Stretching zero-point energy of but-2-ynenitrile

Consider the 7 bonds of but-2-ynenitrile (SMILES CC#CC#N), leaving out all other motion: 1 is C–C (1.376 Å, a = 1.83 Å⁻¹); 2 is C–C (1.217 Å, a = 1.88 Å⁻¹); 3 is C–C (1.453 Å, a = 1.81 Å⁻¹); 4 is C–N (1.165 Å, a = 2.17 Å⁻¹); 5, 6 and 7 are C–H (1.102 Å, a = 1.94 Å⁻¹). With Δrᵢ a bond's extension and aᵢ its Morse parameter, let xᵢ = aᵢΔrᵢ ∈ ℝ, pᵢ = −i∂/∂xᵢ and yᵢ = 1 − exp(−xᵢ). Wilson's kinetic matrix and B3LYP/def2-SVP force constants, rounded and without couplings under 0.4%, give symmetric matrices g and f. In cm⁻¹, H = p·gp + y·fy, with

p·gp = 9.41p₁² + 9.93p₂² + 9.2p₃² + 12.3p₄² + 68.2(p₅² + p₆² + p₇²) − 9.7p₁p₂ − 11p₁p₄ − 9.6p₂p₃ − 3.5(p₃p₅ + p₃p₆ + p₃p₇) − 3.3(p₅p₆ + p₅p₇ + p₆p₇),
y·fy = 58100y₁² + 118000y₂² + 43200y₃² + 102000y₄² + 35200(y₅² + y₆² + y₇²) + 8800y₁y₂ − 930y₁y₃ + 8400y₁y₄ + 2400y₂y₃ − 4900y₂y₄ + 630y₃y₄ + 1900(y₃y₅ + y₃y₆ + y₃y₇) + 350(y₅y₆ + y₅y₇ + y₆y₇).

Bound its lowest eigenvalue E. All claims are about this model, not about experiment.

Bounds, including any figure marked "at least", are rounded outwards (lower ones down, upper ones up); within lower bounds, ε and d·η/2 are rounded up. The percentages below come from the printed numbers.

Uncoupled, each bond would be a Morse oscillator with energy √(gᵢᵢfᵢᵢ) − gᵢᵢ/4, in all 737.053 + 1079.987 + 628.128 + 1117.014 + 3·1532.350 = 8159.232. Since |2gᵢⱼpᵢpⱼ| ≤ ε(gᵢᵢpᵢ² + gⱼⱼpⱼ²) for ε = |gᵢⱼ|/√(gᵢᵢgⱼⱼ), and likewise for f, paying for the cross terms leaves the shares (−0.014, −0.005, 0.287, 0.488, 0.88, 0.88, 0.88) of the gᵢᵢ and (0.881, 0.906, 0.893, 0.917, 0.965, 0.965, 0.965) of the fᵢᵢ. With a share that is negative, this way of separating the bonds gives no useful bound.

Completing a square with any vector field F(x) gives p·gp ≥ div F − F·g⁻¹F. Take F = N(y − η) for a matrix N with diagonal d, so that div F = Σdᵢ(1 − yᵢ), and put η = f⁻¹d/2. What remains is a quadratic form, and

E ≥ tr N − d·η/2 whenever f − Nᵀg⁻¹N ⪰ 0.

For N = diag(218.8, 387.9, 264.3, 678.9, 1466.4, 1466.4, 1466.4) that matrix has the pivots 45400, 78000, 27400, 20800, 2830, 2120, 7.49, and E ≥ 5949.1 − 47.10. The choice N = √(gf) makes the matrix vanish. Its trace is half the sum of the harmonic frequencies 718.7, 1234.5, 2281.0, 2410.9, 3035.4, 3128.3, 3128.3, which before their rounding is at least 7968.46. It has d = (632.23, 1023.16, 581.40, 1086.30, 1548.46, 1548.46, 1548.46) and η = (0.00479, 0.00421, 0.00520, 0.00521, 0.0216, 0.0216, 0.0216), whose unrounded values give d·η/2 ≤ 58.28.

From above, take the product of exp(−bᵢ(1 − mᵢ)xᵢ + bᵢyᵢ), with b = (78.58, 109, 68.52, 91.06, 22.72, 22.72, 22.72) and means ⟨y⟩ = m = (0.00569, 0.00443, 0.00577, 0.00534, 0.0216, 0.0216, 0.0216). Its energy is 4050.86 (kinetic) + 4050.71 (variances) + 59.42 (m·fm). Ritz's method multiplies it by polynomials in y. Each distance below is to the best opposite bound, 7910.18 or 7911.18, relative to the anharmonic correction 58.28.

method | bound | distance | time
N diagonal | ≥ 5902.00 | 3450% | 30 ms
N on bonds that meet (25 entries) | ≥ 7749.5 | 277% | 50 ms
N full (49 entries) | ≥ 7910.18 | 1.7% | 30 ms
degree 0 (1 function) | ≤ 8161.0 | 430% | 50 ms
degree 2 (36 functions) | ≤ 7951.8 | 71% | 50 ms
degree 4 (330 functions) | ≤ 7919.1 | 15% | 70 ms
degree 6 (1716 functions) | ≤ 7912.6 | 4.2% | 100 ms
degree 8 (6435 functions) | ≤ 7911.18 | 1.7% | 400 ms

So 7910.18 ≤ E ≤ 7911.18 for but-2-ynenitrile, and the uncoupled value is too high by at least 240.

Forcing some entries of N to zero, and maximizing its trace again, shows what the 5 kinds of pair with the largest |NᵢⱼNⱼᵢ| are worth; the loss is the fall in the lower bound. Couplings are relative to the geometric mean of the diagonal, and the correlation of the y's is the Ritz state's.

pairs | bonds | in g | in f | correlation | loss
(1,2) | C–C, C–C | −0.502 | 0.053 | −0.326 | 410
(1,4) | C–C, C–N | −0.511 | 0.055 | −0.317 | 420
(2,3) | C–C, C–C | −0.502 | 0.017 | −0.287 | 420
(1,3) | C–C, C–C | 0 | −0.009 | −0.063 | 57
(2,4) | C–C, C–N | 0 | −0.022 | −0.008 | 44

For other masses, recalculate the full N, and the Ritz value at degree 8 with b and m adapted to the new g. A deuteron on bond 5 makes g₅₅ = 36.75 and 7504.2 ≤ E ≤ 7505.3.

Gaps and ratios use the printed bounds unless stated. Intermediate decimals and uncertified values are each rounded from full precision. The final lower bound is that of the full N, kept to eight decimals.